Stability against breakup of charges (+2, +2, −2, −1, −1) of masses (2, 2, 2, 1, 1) in a plane

Five point charges move in a continuous plane, with H = Σ pᵢ²/2mᵢ + Σᵢ<ⱼ qᵢqⱼ/rᵢⱼ and ħ = 1. Particles 1 to 5 have charges +2, +2, −2, −1, −1 and masses 2, 2, 2, 1, 1. E is the bottom of the spectrum, at zero total momentum, with identical particles symmetric in space. Labels such as 13 name groups of particles. Is there a bound state, and by how much?

All bounds are rounded outwards (lower ones down, upper ones up), with T rounded up. Percentages come from the printed numbers and, except the first trial function's, are rounded down.

By the HVZ theorem the continuum starts at the lowest breakup into two fragments. A trial energy proves binding only against lower bounds on those. A fragment with no attraction counts as 0, and a pair with attraction −g/r and ν = 1/mᵢ + 1/mⱼ has −2g²/ν. Triples are bounded below by a verified local energy (Barta) or by their pairs, and quadruples by a splitting into triples. Upper bounds come from Gaussians or from their own breakups. Rounded outwards:
13, 23: g = 4, ν = 1, energy −32
14, 15, 24, 25: g = 2, ν = 1.5, energy [−5.334, −5.333]
123: [−36.149, −35.890], at least 12% below its pair 13
124, 125: [−5.347, −5.333], not shown to be below its pair 14
134, 135, 234, 235: [−32.086, −32.000], not shown to be below its pair 13
145, 245: [−7.973, −7.938], at least 48% below its pair 14
1234, 1235: [−45.262, −41.657]
1245: [−11.940, −10.666]
1345, 2345: [−32.159, −32.000]

The breakups, up to symmetry, are:
fragments | their charges | energy
1234 + 5 | +1, −1 | [−45.262, −41.657]
145 + 23 | 0, 0 | [−39.973, −39.938]
134 + 25 | −1, +1 | [−37.420, −37.333]
123 + 45 | +2, −2 | [−36.149, −35.890]
1345 + 2 | −2, +2 | [−32.159, −32.000]
1245 + 3 | +2, −2 | [−11.940, −10.666]
124 + 35 | +3, −3 | [−5.347, −5.333]
345 + 12 | −4, +4 | 0
The lowest is 1234 + 5. If the lowest breakup has oppositely charged fragments, their 1/r tail binds them. So it's enough to get below the breakups whose fragments aren't oppositely charged, which lie at or above −39.973 (145 + 23). The fragments 1234 + 5 already do, so the system is bound whatever a trial function gives.

A first trial function is exp(−Σ aᵢⱼrᵢⱼ²), with a₁₃ = a₂₃ = 11, a₁₄ = a₁₅ = a₂₄ = a₂₅ = 0.95 and the rest zero. Its kinetic energy is Σaν ≈ (2 × 11 × 1 + 4 × 0.95 × 1.5) ≈ 27.7. Each ⟨1/r⟩ is √(2π/Ω), where Ω is the pair's resistance in a network of conductances aᵢⱼ: Ω₁₂ = 0.1550, Ω₁₃ = Ω₂₃ = 0.08421, Ω₁₄ = Ω₁₅ = Ω₂₄ = Ω₂₅ = 0.5651, Ω₃₄ = Ω₃₅ = 0.5718, Ω₄₅ = 1.053. The potential energy is 4 × 6.367 − 8 × 8.638 − 8 × 3.334 + 4 × 3.315 + 2.443 ≈ −54.6. The total, about −26.9, is 41% short of −45.262.

Sums of such Gaussians, symmetrized and with every aᵢⱼ locally optimized as a random search adds terms, under a growing cap on their widths, give in ball arithmetic the upper bounds U. Margins are relative, and rounded down.
Gaussians | U | margin below −45.262 | below −41.657 (no proof) | seconds
1 | −34.1 | −24.7% | −18.2% | 0.02
4 | −41.7 | −7.87% | 0.103% | 0.1
12 | −44.0 | −2.79% | 5.62% | 0.6
35 | −44.454 | −1.79% | 6.71% | 2.0
100 | −44.549 | −1.58% | 6.94% | 6.9
300 | −44.562 | −1.55% | 6.97% | 42

The system is bound, as argued above. But U doesn't get below −45.262, so no least binding energy is proved. A separate splitting of H into triples gives E ≥ −52.74, so the binding energy is at most 11.1.

In the last trial state (⟨1/r⟩ is rounded so as to raise the energy, and ⟨r⟩ is uncertified):
pairs | qᵢqⱼ | ⟨1/r⟩ | ⟨r⟩ | ⟨r⟩ of the pair alone
12 | +4 | 5.1163 | 0.297 | –
13, 23 | −4 | 11.572 | 0.198 | 0.125
14, 15, 24, 25 | −2 | 4.2615 | 0.454 | 0.375
34, 35 | +2 | 3.6288 | 0.468 | –
45 | +1 | 2.5652 | 0.635 | –
Its potential energy is thus V ≤ −89.122, and its kinetic energy is found to be T ≤ 20.912/m₁ + 20.912/m₂ + 35.074/m₃ + 3.0570/m₄ + 3.0570/m₅. For other masses the same state, best dilated, gives E ≤ −V²/(4T). That proves binding if it's below each breakup whose fragments don't have opposite charges, since a 1/r tail binds any that do. For a fragment of three or more, lighter particles keep the lower bound, and ones f times as heavy at worst multiply it by f. For example:
change | T | E ≤ | those breakups ≥ | verdict
m₁ × 0.8 | 47.177 | −42.09 | −39.98 (145 + 23) | bound
m₁ × 1.25 | 42.472 | −46.75 | −43.53 (13 + 245) | bound
m₃ × 0.8 | 48.948 | −40.56 | −36.42 (13 + 245) | bound
m₃ × 1.25 | 41.056 | −48.36 | −43.53 (13 + 245) | bound
m₄ × 0.8 | 45.328 | −43.80 | −39.98 (13 + 245) | bound
m₄ × 1.25 | 43.952 | −45.17 | −41.97 (13 + 245) | bound
m₁ and m₂ × 0.8 | 49.791 | −39.88 | −36.42 (13 + 245) | bound
m₁ and m₂ × 1.25 | 40.381 | −49.17 | −45.53 (13 + 245) | bound
m₄ and m₅ × 0.8 | 46.092 | −43.08 | −39.98 (13 + 245) | bound
m₄ and m₅ × 1.25 | 43.341 | −45.81 | −41.97 (13 + 245) | bound